Frustration among eleven commuting Pauli strings on four qubits

Each site has a spin ½ with Pauli matrices X, Y, Z, and a string is a product of these. Using the relations among its commuting terms, find the lowest eigenvalue E₀ of
  (a) H = −2Z₁Y₂ − 2Z₁Z₃ − Z₁Y₄ + 2Y₂Z₃ − 2Y₂Y₄ − Z₃Y₄ − 2Y₁Z₂X₃X₄ − 2Y₁Z₂Y₃Z₄ − Z₁Y₂Z₃Y₄ − X₁X₂Y₃Z₄ − 2X₁Z₂Y₃X₄
  (b) H = −X₁X₂ − 2X₁Z₃ − 2X₁X₄ + 2X₂Z₃ − X₂X₄ + 2Z₃X₄ − 2Z₁Z₂Y₃Y₄ − X₁X₂Z₃X₄ + Z₁Z₂X₃Z₄ − 2Z₁Y₂Y₃Z₄ + 2Y₁Z₂Y₃Z₄
  (c) H = −Z₁Y₂ − Z₁Y₃ − Z₁Y₄ − Y₂Y₃ + Y₂Y₄ + Y₃Y₄ + Z₁Y₂Y₃Y₄ − X₁X₂X₃Z₄ − X₁Z₂X₃X₄ − Y₁Z₂X₃Z₄ + Y₁X₂X₃X₄
  (d) H = −5X₁X₂ − 4X₁Y₃ − 5X₁X₄ − 5X₂Y₃ − 3X₂X₄ − 2Y₃X₄ − 5Y₁Z₂X₃Z₄ + 2Z₁Z₂X₃Y₄ − 4X₁X₂Y₃X₄ − 4Z₁Y₂X₃Z₄ − 4Y₁Y₂Z₃Z₄

(a) Give each string the sign that H favours: g₁ = Z₁Y₂, g₂ = Z₁Z₃, g₃ = Z₁Y₄, g₄ = −Y₂Z₃, g₅ = Y₂Y₄, g₆ = Z₃Y₄, g₇ = Y₁Z₂X₃X₄, g₈ = Y₁Z₂Y₃Z₄, g₉ = Z₁Y₂Z₃Y₄, g₁₀ = X₁X₂Y₃Z₄, g₁₁ = X₁Z₂Y₃X₄. With the projectors uₖ = (1 − gₖ)/2,
  H = −18 + 4u₁ + 4u₂ + 2u₃ + 4u₄ + 4u₅ + 2u₆ + 4u₇ + 4u₈ + 2u₉ + 2u₁₀ + 4u₁₁.

Where a product is −1, at least one factor is −1. Among the frustrated products are
  g₃g₄g₉ = (−Z₁Y₂Z₃Y₄)(Z₁Y₂Z₃Y₄) = −1, so u₃ + u₄ + u₉ ≥ 1
  g₄g₅g₆ = (−Z₃Y₄)(Z₃Y₄) = −1, so u₄ + u₅ + u₆ ≥ 1
With weights 2 and 2 they add up to 2u₃ + 4u₄ + 2u₅ + 2u₆ + 2u₉ ≥ 4. No coefficient exceeds H's, so E₀ ≥ −18 + 4 = −14.

The strings g₁, g₂, g₃ and g₇ are independent, so some state has g₁ = g₂ = g₃ = g₇ = 1. In it
  g₄ = −g₁g₂ = −1
  g₅ = g₁g₃ = 1
  g₆ = g₂g₃ = 1
  g₈ = g₂g₃g₇ = 1
  g₉ = g₁g₂g₃ = 1
  g₁₀ = g₁g₂g₃g₇ = 1
  g₁₁ = g₂g₇ = 1
It pays for g₄, and has energy −18 + 4 = −14. The bounds meet, so E₀ = −14.

(b) Let g₁ = X₁X₂, g₂ = X₁Z₃, g₃ = X₁X₄, g₄ = −X₂Z₃, g₅ = X₂X₄, g₆ = −Z₃X₄, g₇ = Z₁Z₂Y₃Y₄, g₈ = X₁X₂Z₃X₄, g₉ = −Z₁Z₂X₃Z₄, g₁₀ = Z₁Y₂Y₃Z₄, g₁₁ = −Y₁Z₂Y₃Z₄. Then
  H = −18 + 2u₁ + 4u₂ + 4u₃ + 4u₄ + 2u₅ + 4u₆ + 4u₇ + 2u₈ + 2u₉ + 4u₁₀ + 4u₁₁.

Among the frustrated products are
  g₁g₆g₈ = (−X₁X₂Z₃X₄)(X₁X₂Z₃X₄) = −1, so u₁ + u₆ + u₈ ≥ 1
  g₃g₇g₁₁ = (Y₁Z₂Y₃Z₄)(−Y₁Z₂Y₃Z₄) = −1, so u₃ + u₇ + u₁₁ ≥ 1
With weights 2 and 4 they add up to 2u₁ + 4u₃ + 2u₆ + 4u₇ + 2u₈ + 4u₁₁ ≥ 6, so E₀ ≥ −18 + 6 = −12.

The strings g₁, g₂, g₃ and g₇ are independent, so some state has g₁ = g₃ = −1, g₂ = g₇ = 1. In it
  g₄ = −g₁g₂ = 1
  g₅ = g₁g₃ = 1
  g₆ = −g₂g₃ = 1
  g₈ = g₁g₂g₃ = 1
  g₉ = −g₂g₃g₇ = 1
  g₁₀ = g₁g₃g₇ = 1
  g₁₁ = −g₃g₇ = 1
It pays for g₁ and g₃, and has energy −18 + 2 + 4 = −12. The bounds meet, so E₀ = −12.

(c) Let g₁ = Z₁Y₂, g₂ = Z₁Y₃, g₃ = Z₁Y₄, g₄ = Y₂Y₃, g₅ = −Y₂Y₄, g₆ = −Y₃Y₄, g₇ = −Z₁Y₂Y₃Y₄, g₈ = X₁X₂X₃Z₄, g₉ = X₁Z₂X₃X₄, g₁₀ = Y₁Z₂X₃Z₄, g₁₁ = −Y₁X₂X₃X₄. Then
  H = −11 + 2u₁ + 2u₂ + 2u₃ + 2u₄ + 2u₅ + 2u₆ + 2u₇ + 2u₈ + 2u₉ + 2u₁₀ + 2u₁₁.

Among the frustrated products are
  g₃g₄g₇ = (Z₁Y₂Y₃Y₄)(−Z₁Y₂Y₃Y₄) = −1, so u₃ + u₄ + u₇ ≥ 1
  g₅g₈g₉ = (−X₁Z₂X₃X₄)(X₁Z₂X₃X₄) = −1, so u₅ + u₈ + u₉ ≥ 1
  g₅g₁₀g₁₁ = (Y₁X₂X₃X₄)(−Y₁X₂X₃X₄) = −1, so u₅ + u₁₀ + u₁₁ ≥ 1
  g₂g₆g₈g₁₁ = (−Z₁Y₄)(X₁X₂X₃Z₄)(−Y₁X₂X₃X₄) = (Y₁X₂X₃X₄)(−Y₁X₂X₃X₄) = −1, so u₂ + u₆ + u₈ + u₁₁ ≥ 1
  g₂g₆g₉g₁₀ = (−Z₁Y₄)(X₁Z₂X₃X₄)(Y₁Z₂X₃Z₄) = (−Y₁Z₂X₃Z₄)(Y₁Z₂X₃Z₄) = −1, so u₂ + u₆ + u₉ + u₁₀ ≥ 1
With weights 2, 1, 1, 1 and 1 they add up to 2u₂ + 2u₃ + 2u₄ + 2u₅ + 2u₆ + 2u₇ + 2u₈ + 2u₉ + 2u₁₀ + 2u₁₁ ≥ 6, so E₀ ≥ −11 + 6 = −5.

The strings g₁, g₂, g₃ and g₈ are independent, so some state has g₁ = g₂ = g₃ = g₈ = 1. In it
  g₄ = g₁g₂ = 1
  g₅ = −g₁g₃ = −1
  g₆ = −g₂g₃ = −1
  g₇ = −g₁g₂g₃ = −1
  g₉ = g₁g₃g₈ = 1
  g₁₀ = g₁g₈ = 1
  g₁₁ = g₃g₈ = 1
It pays for g₅, g₆ and g₇, and has energy −11 + 2 + 2 + 2 = −5. The bounds meet, so E₀ = −5.

(d) Let g₁ = X₁X₂, g₂ = X₁Y₃, g₃ = X₁X₄, g₄ = X₂Y₃, g₅ = X₂X₄, g₆ = Y₃X₄, g₇ = Y₁Z₂X₃Z₄, g₈ = −Z₁Z₂X₃Y₄, g₉ = X₁X₂Y₃X₄, g₁₀ = Z₁Y₂X₃Z₄, g₁₁ = Y₁Y₂Z₃Z₄. Then
  H = −43 + 10u₁ + 8u₂ + 10u₃ + 10u₄ + 6u₅ + 4u₆ + 10u₇ + 4u₈ + 8u₉ + 8u₁₀ + 8u₁₁.

Among the frustrated products are
  g₂g₁₀g₁₁ = (−Y₁Y₂Z₃Z₄)(Y₁Y₂Z₃Z₄) = −1, so u₂ + u₁₀ + u₁₁ ≥ 1
  g₃g₇g₈ = (Z₁Z₂X₃Y₄)(−Z₁Z₂X₃Y₄) = −1, so u₃ + u₇ + u₈ ≥ 1
With weights 8 and 4 they add up to 8u₂ + 4u₃ + 4u₇ + 4u₈ + 8u₁₀ + 8u₁₁ ≥ 12, so E₀ ≥ −43 + 12 = −31.

The strings g₁, g₂, g₃ and g₇ are independent, so some state has g₁ = g₂ = g₃ = g₇ = 1. In it
  g₄ = g₁g₂ = 1
  g₅ = g₁g₃ = 1
  g₆ = g₂g₃ = 1
  g₈ = −g₃g₇ = −1
  g₉ = g₁g₂g₃ = 1
  g₁₀ = g₁g₇ = 1
  g₁₁ = −g₁g₂g₇ = −1
It pays for g₈ and g₁₁, and has energy −43 + 4 + 8 = −31. The bounds meet, so E₀ = −31.